The best order of 5 unequal ions in a linear harmonic trap

5 classical particles move on the x axis: 3 of kind A (charge q = 1, trap energy 0.5x²), 1 of kind B (charge q = 2, trap energy x²) and 1 of kind C (charge q = 3, trap energy 1.5x²). A pair at distance r adds qq′/r. Find the order in the ground state, and enclose its energy E₀.

Bounds, including the cost of other orders, are rounded outwards (lower ones down, upper ones up) after allowing for numerical error, which can move even a round value, and the closest rival's energy is rounded down and its slack up. Percentages come from the printed bounds.

Clusters first. Write each trap energy as kx²/2. The k total 8, so Lagrange's identity bounds the trap energy below by Σ_pairs kk′r²/16, and each pair can be minimized alone.
pair | number | energy | best r | minimum
AA | 3 | (1/16)r² + 1/r | 2 | 0.7500
AB | 3 | (1/8)r² + 2/r | 2 | 1.5000
AC | 3 | (3/16)r² + 3/r | 2 | 2.2500
BC | 1 | (3/8)r² + 6/r | 2 | 4.5000
So E₀ ≥ 17.99. The sum of a triple's three such pair energies has the minimum (certified as below) AAA 2.510 (×1), ABA 4.089 (×3), ACA 5.628 (×3), ACB 8.930 (×3). Each pair lies in 3 triples, and dividing the total by 3 gives E₀ ≥ 19.48. The 5 clusters of 4, divided by 3, give 20.83.

In a fixed order each pair energy is convex in x′ − x, so it lies above its tangent at trial positions, a constant force qq′/r². The particles then decouple. With G the net force on one from the others, minimizing kx²/2 − Gx gives E ≥ E_trial − Σ (kx − G)²/(2k) for that whole order. Take AACBA at −2.27, −1.39, −0.25, 1.1, 2.22. For each later particle, a row gives the distance, the pair energy and the force on that particle.
A₁ | 0.88, 1.136364, 1.2913 | 2.02, 1.485149, 0.7352 | 3.37, 0.593472, 0.1761 | 4.49, 0.222717, 0.0496
A₂ | 1.14, 2.631579, 2.3084 | 2.49, 0.803213, 0.3226 | 3.61, 0.277008, 0.0767
C₃ | 1.35, 4.444444, 3.2922 | 2.47, 1.214575, 0.4917
B₄ | 1.12, 1.785714, 1.5944
particle | G | kx | slack
A₁ | −2.2522 | −2.27 | 0.000158
A₂ | −1.4164 | −1.39 | 0.000348
C₃ | −0.7403 | −0.75 | 1.57×10⁻⁵
B₄ | 2.1965 | 2.2 | 3.06×10⁻⁶
A₅ | 2.2124 | 2.22 | 2.89×10⁻⁵
The rows' pair energies sum to 3.437702 + 3.7118 + 5.659019 + 1.785714, and the trap adds 7.310450. The minimum for AACBA is therefore in [21.90413, 21.90469].

trial for AACBA | lower | upper | gap/E₀
equal spacing 1.1 from −2.3, matched to the equilibrium | 19.8 | 22.3 | 11%
equilibrium rounded to 0.1 | 21.80 | 21.93 | 0.59%
equilibrium rounded to 0.01 | 21.90413 | 21.90469 | 0.0026%
equilibrium rounded to 0.001 | 21.9046169 | 21.9046209 | 1.8×10⁻⁵%
Measured from the final upper bound, the cluster bounds leave 18%, 11% and 4.9%.

The closest rival, AABCA, taken at −2.3, −1.44, −0.48, 0.85, 2.16, has the unbalanced forces −0.008, −0.027, 0.055, −0.032, 0.003, so it can't go below its energy less its slack, 21.9971 − 0.0014 = 21.9957. Certifying all 10 orders (up to reflection) at their equilibria, in interval arithmetic, took 0.01 s.
rank | order | spacings | E, at least
1 | AACBA | 0.88, 1.14, 1.35, 1.12 | 21.9046199
2 | AABCA | 0.86, 0.97, 1.33, 1.31 | 21.9969
3 | ABACA | 1.10, 0.93, 1.08, 1.30 | 22.067
4 | AACAB | 0.87, 1.14, 1.09, 1.00 | 22.125
5 | AAACB | 0.85, 0.75, 1.07, 1.43 | 22.191
6 | ACAAB | 1.30, 1.06, 0.71, 0.97 | 22.337
7 | AABAC | 0.85, 0.95, 0.91, 1.11 | 22.458
8 | AAABC | 0.84, 0.73, 0.90, 1.35 | 22.487
9 | ABAAC | 1.09, 0.90, 0.70, 1.09 | 22.578
10 | BAAAC | 0.96, 0.69, 0.69, 1.08 | 22.865
The first equilibrium's energy is at most 21.9046200. So 21.9046199 ≤ E₀ ≤ 21.9046200, and the ground state is AACBA. Any inequivalent order costs at least 0.092 more, about 0.42% of E₀.